Boundary terms in a cluster bound for the two-orbital Kanamori model on the zigzag ladder at n = 2

Spin-½ electrons move on an infinite one-dimensional lattice. Each site i also has a second orbital, labelled i′. The bonds are of two types:
  α (first neighbours): j–(j+1), with t = 1, t′ = 0.5
  β (second neighbours): j–(j+2), with t = 0.3, t′ = 0.15
Each site has four bonds.

  H = Σ_bonds [−t T_ij − t′ T_i′j′] + Σ_sites [U d_i + U₂ d_i′ + U′ n_i n_i′ − J_H(2 S_i·S_i′ + (1/2) n_i n_i′ − P_ii′)],

with T_ij = Σ_σ (c†_iσ c_jσ + h.c.), n_i = n_i↑ + n_i↓, d_i = n_i↑ n_i↓, S_i the spin at i and P_ij = c†_i↑ c†_i↓ c_j↓ c_j↑ + h.c. Here U = 4, U₂ = 4, U′ = 2 and J_H = 1. There are n = 2 electrons per site, and e is the ground-state energy per site.

Take 3 consecutive sites, numbered 1 to 3. Which equalities between the means of equivalent operators raise its lower bound on e most, starting from equal weights?

Bounds are rounded outwards (lower ones down, upper ones up). Gaps and percentages come from the printed numbers.

Averaging a ground state over the lattice's symmetries keeps its energy and gives equivalent terms equal means. So if a cluster operator h has the same total coefficient, for each type of term, as one cell of H − μ Σ (n_i + n_i′), then e − 2μ = ⟨h⟩, which is at least the lowest level λ of h over all sectors of particle number and Sᶻ. Each bound has its own best μ, and a cluster's means refer to a mixture of the lowest states of h with the right density. The cluster has the bonds α 12 23, β 13. Equal weights give
  h = −0.5(T_12 + T_23) − 0.25(T_1′2′ + T_2′3′) − 0.3 T_13 − 0.15 T_1′3′ + (4/3)(d_1 + d_1′ + d_2 + d_2′ + d_3 + d_3′) + 0.5(n_1 n_1′ + n_2 n_2′ + n_3 n_3′) − (2/3)(S_1·S_1′ + S_2·S_2′ + S_3·S_3′) + (1/3)(P_11′ + P_22′ + P_33′) − μ[(1/3)(n_1 + n_1′ + n_2 + n_2′ + n_3 + n_3′)],
and e ≥ 0.1507 at μ ≈ 3.81. The largest sector has 400 states. Some of the means that should agree are (uncertified)
  d_1′ 0.035, d_2′ 0.053;
  n_1 n_1′ 1.030, n_2 n_2′ 0.909;
  S_1·S_1′ 0.189, S_2·S_2′ 0.141;
  n_1 1.031, n_2 0.937;
  n_1′ 1.006, n_2′ 0.987.

Upper bounds come from trial states. Uncorrelated sites, filled at random so as to minimize just the on-site terms, have energy 1. A Hartree–Fock state in a doubled cell (local spins up to 0.48 per orbital, hardly any net spin) gives e ≤ 0.5199. Matrix-product states of bond dimension 16, 40 and 100 give e ≤ 0.4546, 0.4385 and 0.4349. A gap is the distance from a lower bound to 0.4349, relative to the energy 1 − 0.4349 = 0.5651 gained over the uncorrelated sites.

If operators F and G are equivalent in the lattice, a multiple of F − G may be added to h, and the best one forces ⟨F⟩ = ⟨G⟩. Below, operators are averaged over the permutations generated by (1 3). We write X_ij = Σ_σ (c†_iσ c_jσ + h.c.) n_i,−σ and S_ij = ½ c†_i σ c_j + h.c. (σ being the Pauli matrices). For the five types of operator whose means disagree most, among simple ones on up to three orbitals, imposing just the most violated relation gives
  X_12 − X_21, with mean 0.127: e ≥ 0.1594;
  n_1 n_1′ − n_2 n_2′, with mean 0.121: e ≥ 0.1612;
  n_1 n_1′ n_2′ − n_1′ n_2 n_2′, with mean 0.097: e ≥ 0.1611;
  n_1 − n_2, with mean 0.094: e ≥ 0.1593;
  n_1 n_2′ − n_1′ n_2, with mean 0.075: e ≥ 0.1535.
Each step below makes such trials and keeps the best, reoptimizing all coefficients.
step | F | G | ⟨F⟩, ⟨G⟩ before | both after | lower bound | its rise as a share of the starting gap
1 | n_1 n_1′ | n_2 n_2′ | 1.030, 0.909 | 0.991 | 0.1612 | 3.7%
2 | n_1 d_2 | n_2 d_1 | 0.060, 0.010 | 0.040 | 0.2192 | 20%
3 | n_1 | n_2 | 1.038, 0.949 | 1.001 | 0.2393 | 7.1%
4 | S_1·S_1′ | S_2·S_2′ | 0.185, 0.158 | 0.177 | 0.2578 | 6.5%
5 | n_1′ d_2′ | n_2′ d_1′ | 0.025, 0.005 | 0.019 | 0.2644 | 2.3%
6 | n_1 T_1′2′ | n_2 T_1′2′ | 0.599, 0.580 | 0.571 | 0.2652 | 0.3%
7 | n_2 S_1′·S_2′ | n_1 S_1′·S_2′ | −0.279, −0.290 | −0.277 | 0.2662 | 0.4%
8 | n_2′ S_1′·S_2 | n_1′ S_1·S_2′ | −0.195, −0.249 | −0.224 | 0.2666 | 0.1%
9 | n_1′ | n_2′ | 1.009, 0.993 | 1.001 | 0.2690 | 0.8%
10 | S_1′·S_12 | S_2′·S_12 | −0.011, −0.014 | −0.013 | 0.2692 | 0.1%
11 | n_1′ T_12 | n_2′ T_12 | 0.818, 0.812 | 0.814 | 0.2694 | 0.1%
12 | X_2′1′ | X_1′2′ | 0.286, 0.282 | 0.283 | 0.2695 | 0.04%

At step 2 the largest mismatch, 0.059 between S_1′·S_2 and S_1·S_2′, would have gained 0.0079, against 0.0580 for the one kept. Steps 2, 5, 6, 7, 8, 10, 11 and 12 bring in operators that h did not contain. Rounded to three decimals, the final certificate, at μ = 3.808, adds to h
  −0.165(n_1 n_1′ − n_2 n_2′) + 0.969(n_1 d_2 − n_2 d_1) + 0.392(n_1 − n_2) + 1.157(S_1·S_1′ − S_2·S_2′) + 0.967(n_1′ d_2′ − n_2′ d_1′) + 0.031(n_1 T_1′2′ − n_2 T_1′2′) + 0.15(n_2 S_1′·S_2′ − n_1 S_1′·S_2′) + 0.096(n_2′ S_1′·S_2 − n_1′ S_1·S_2′) + 0.378(n_1′ − n_2′) + 0.162(S_1′·S_12 − S_2′·S_12) + 0.064(n_1′ T_12 − n_2′ T_12) + 0.04(X_2′1′ − X_1′2′).
With 0, 1, 2, … electrons the lowest levels are about 0.00, −2.24, −4.07, −5.63, −6.76, −7.25, −7.347, −7.19, −6.84, −6.23, −5.30, −3.46, −1.23. The proved minimum gives e ≥ −7.3466 + 3.808 × 2 = 0.2694. A separate certificate, not shown, has less rounded coefficients, and its own minimum over all particle numbers gives 0.2695.

Optimizing the weights of H's terms imposes 7 relations and gives 0.2656. Whole families (on any orbitals, primed or not), with Y_ij = Σ_σ (c†_iσ c_jσ + h.c.)(n_i,−σ − n_j,−σ)² and R_kij = c†_k↑ c†_k↓ (c_i↓ c_j↑ + c_j↓ c_i↑) + h.c., add to that:
family | more relations | lower bound | share of that gap closed
+ n_k S_i·S_j | 6 | 0.2695 | 2.3%
+ d_k S_i·S_j | 6 | 0.2689 | 1.9%
+ S_i·S_j | 1 | 0.2681 | 1.5%
+ n_k T_ij | 6 | 0.2663 | 0.4%
+ S_k·S_ij | 6 | 0.2660 | 0.2%
+ d_k T_ij | 6 | 0.2660 | 0.2%
+ n_i d_j | 6 | 0.2658 | 0.1%
+ n_k n_i n_j | 2 | 0.2658 | 0.1%
+ the families on up to two orbitals together | 21 | 0.2691 | 2.1%
+ the families on up to three orbitals together | 59 | 0.2730 | 4.4%
The single families' largest mismatches at the optimized weights are n_1 S_1′·S_2 −0.180 against n_2 S_1·S_2′ −0.246; d_2 S_1′·S_2′ −0.020 against d_1 S_1′·S_2′ −0.028; S_1′·S_2 −0.195 against S_1·S_2′ −0.255; n_1 T_1′2′ 0.539 against n_2 T_1′2′ 0.523; S_2′·S_12 −0.013 against S_1′·S_12 −0.018; d_1 T_1′2′ 0.056 against d_2 T_1′2′ 0.048; n_1 d_1′ 0.032 against n_2 d_2′ 0.031; n_1′ n_2 n_2′ 0.963 against n_1 n_1′ n_2′ 0.962.
The families d_i d_j, R_kij, X_ij, T_ij, n_i n_j, P_ij and Y_ij, with 20 relations in all, gain next to nothing alone and have no row. The last row took 2 s from a warm start, and the twelve chosen relations reach 97% of its gain over their starting point.

The gap 0.1619 of the best bound splits among the terms of H by the difference of their uncertified means:
term | coefficient per site | mean in the bound | in the best trial state | part of the gap
d_i | 4 | 0.081 | 0.071 | −0.040
d_i′ | 4 | 0.034 | 0.027 | −0.028
n_i n_i′ | 1.5 | 0.994 | 0.995 | 0.002
S_i·S_i′ | −2 | 0.187 | 0.195 | −0.016
P_ii′ | 1 | −0.0027 | −0.0031 | −0.0004
T_ij on α bonds | −1 | 0.796 | 0.799 | −0.003
T_i′j′ on α bonds | −0.5 | 0.535 | 0.503 | 0.016
T_ij on β bonds | −0.3 | 0.592 | 0.016 | 0.173
T_i′j′ on β bonds | −0.15 | 0.394 | 0.010 | 0.058

Result: 0.2730 ≤ e ≤ 0.4349, a gap of 29%. The lower bound comes from adding the families on up to three orbitals together, by a separate certificate that is not shown. The best mean-field energy found, 0.5199, is too high by 0.0850 to 0.2469.